A waveguide of width 4 with one bulge

x | 0 | 3 | 5 | 7 | 13 | 19 | 20 | 21 | 23
ceiling | 4 | 1 | 0 | 3 | 1 | 1 | −1 | −1 | −2
floor | 0 | −1 | −2 | −1 | −3 | −4 | −5 | −4 | −6

Two hard walls run straight between these heights, and level beyond them. Bound the eigenvalues λₙ of −∇² below the continuum.

Bounds are rounded outwards (lower ones down, upper ones up). Gaps and percentages come from the printed numbers, and those over 300% keep two significant digits.

The continuum's edge is π²/16 = 0.6168503. A cross-section of width w costs at least V = π²/w², so the lowest level of −f″ + Vf is a lower bound. Trial states f(x) times the local transverse ground state instead see W = V + (π²(a² + ab + b²)/3 + (a − b)²/4)/w², where a and b are the floor's and ceiling's slopes. So every level of −f″ + Wf is an upper bound (Born–Huang).

x | w | a, b | Ww²
0 to 3 | 4 to 2 | −1/3, −1 | 40π²/27 + 1/9 = 14.73
3 to 5 | 2 | −1/2, −1/2 | 5π²/4 = 12.34
5 to 7 | 2 to 4 | 1/2, 3/2 | 25π²/12 + 1/4 = 20.81
7 to 13 | 4 | −1/3, −1/3 | 10π²/9 = 10.97
13 to 19 | 4 to 5 | −1/6, 0 | 109π²/108 + 1/144 = 9.968
19 to 20 | 5 to 4 | −1, −2 | 10π²/3 + 1/4 = 33.15
20 to 21 | 4 to 3 | 1, 0 | 4π²/3 + 1/4 = 13.41
21 to 23 | 3 to 4 | −1, −1/2 | 19π²/12 + 1/16 = 15.69

At the energy edge − κ², the solution that decays on the left starts with f′/f = κ. By Sturm, a level lies lower exactly if f has a node or ends with f′/f < −κ. In unit steps, integrate with each step's least V at κ = 0.31, and with its largest W at κ = 0. The integration carries unrounded values.

to x | w there | least V | f′/f | largest W | f′/f
1 | 10/3 | 0.617 | 0.310 | 1.326 | 0.578
2 | 8/3 | 0.888 | 0.500 | 2.072 | 1.132
3 | 2 | 1.388 | 0.848 | 3.683 | 1.729
4 | 2 | 2.467 | 1.354 | 3.084 | 1.577
5 | 2 | 2.467 | 1.393 | 3.084 | 1.571
6 | 3 | 1.097 | 0.864 | 5.203 | 2.132
7 | 4 | 0.617 | 0.521 | 2.312 | 1.350
8 | 4 | 0.617 | 0.408 | 0.685 | 0.611
9 | 4 | 0.617 | 0.359 | 0.685 | 0.424
10 | 4 | 0.617 | 0.335 | 0.685 | 0.347
11 | 4 | 0.617 | 0.323 | 0.685 | 0.309
12 | 4 | 0.617 | 0.317 | 0.685 | 0.289
13 | 4 | 0.617 | 0.314 | 0.685 | 0.278
14 | 25/6 | 0.568 | 0.276 | 0.623 | 0.222
15 | 13/3 | 0.526 | 0.220 | 0.574 | 0.146
16 | 9/2 | 0.487 | 0.152 | 0.531 | 0.050
17 | 14/3 | 0.453 | 0.072 | 0.492 | −0.076
18 | 29/6 | 0.422 | −0.028 | 0.458 | −0.266
19 | 5 | 0.395 | −0.164 | 0.427 | −0.655
20 | 4 | 0.395 | −0.356 | 2.072 | 0.646
21 | 3 | 0.617 | −0.402 | 1.490 | 0.883
22 | 7/2 | 0.806 | −0.224 | 1.743 | 1.038
23 | 4 | 0.617 | −0.166 | 1.281 | 0.854

The first ends above −0.31 with no node, so no level is below 0.5207. The second fails to show binding. These and finer steps give these levels, where with V only the first is a bound:

step | levels with V | with W
1 | 0.5224 | unbound
1/4 | 0.5464 | unbound
1/32 | 0.5534 | 0.61317

Cutting off a lead 1.5 widths down with a Robin wall of coefficient κ leaves a tail that costs at least its threshold minus κ². So λₙ is at least the smaller of that and the cut region's n-th level, which finite elements bound by Lehmann–Goerisch. The same functions, with tails that decay at the rate κ, give upper bounds. Binding is the edge minus the upper bound.

n | κ | lower | upper | binding/edge | gap/binding
1 | 0.1296 | 0.600003 | 0.600021 | 2.73% | 0.11%

Neumann cuts at x = 0 and 23 leave level 2 at or above 0.7815, so exactly one level lies below the edge. Of the binding energy of λ₁, in steps of 1/32, V gives 380%, and W gives 22%.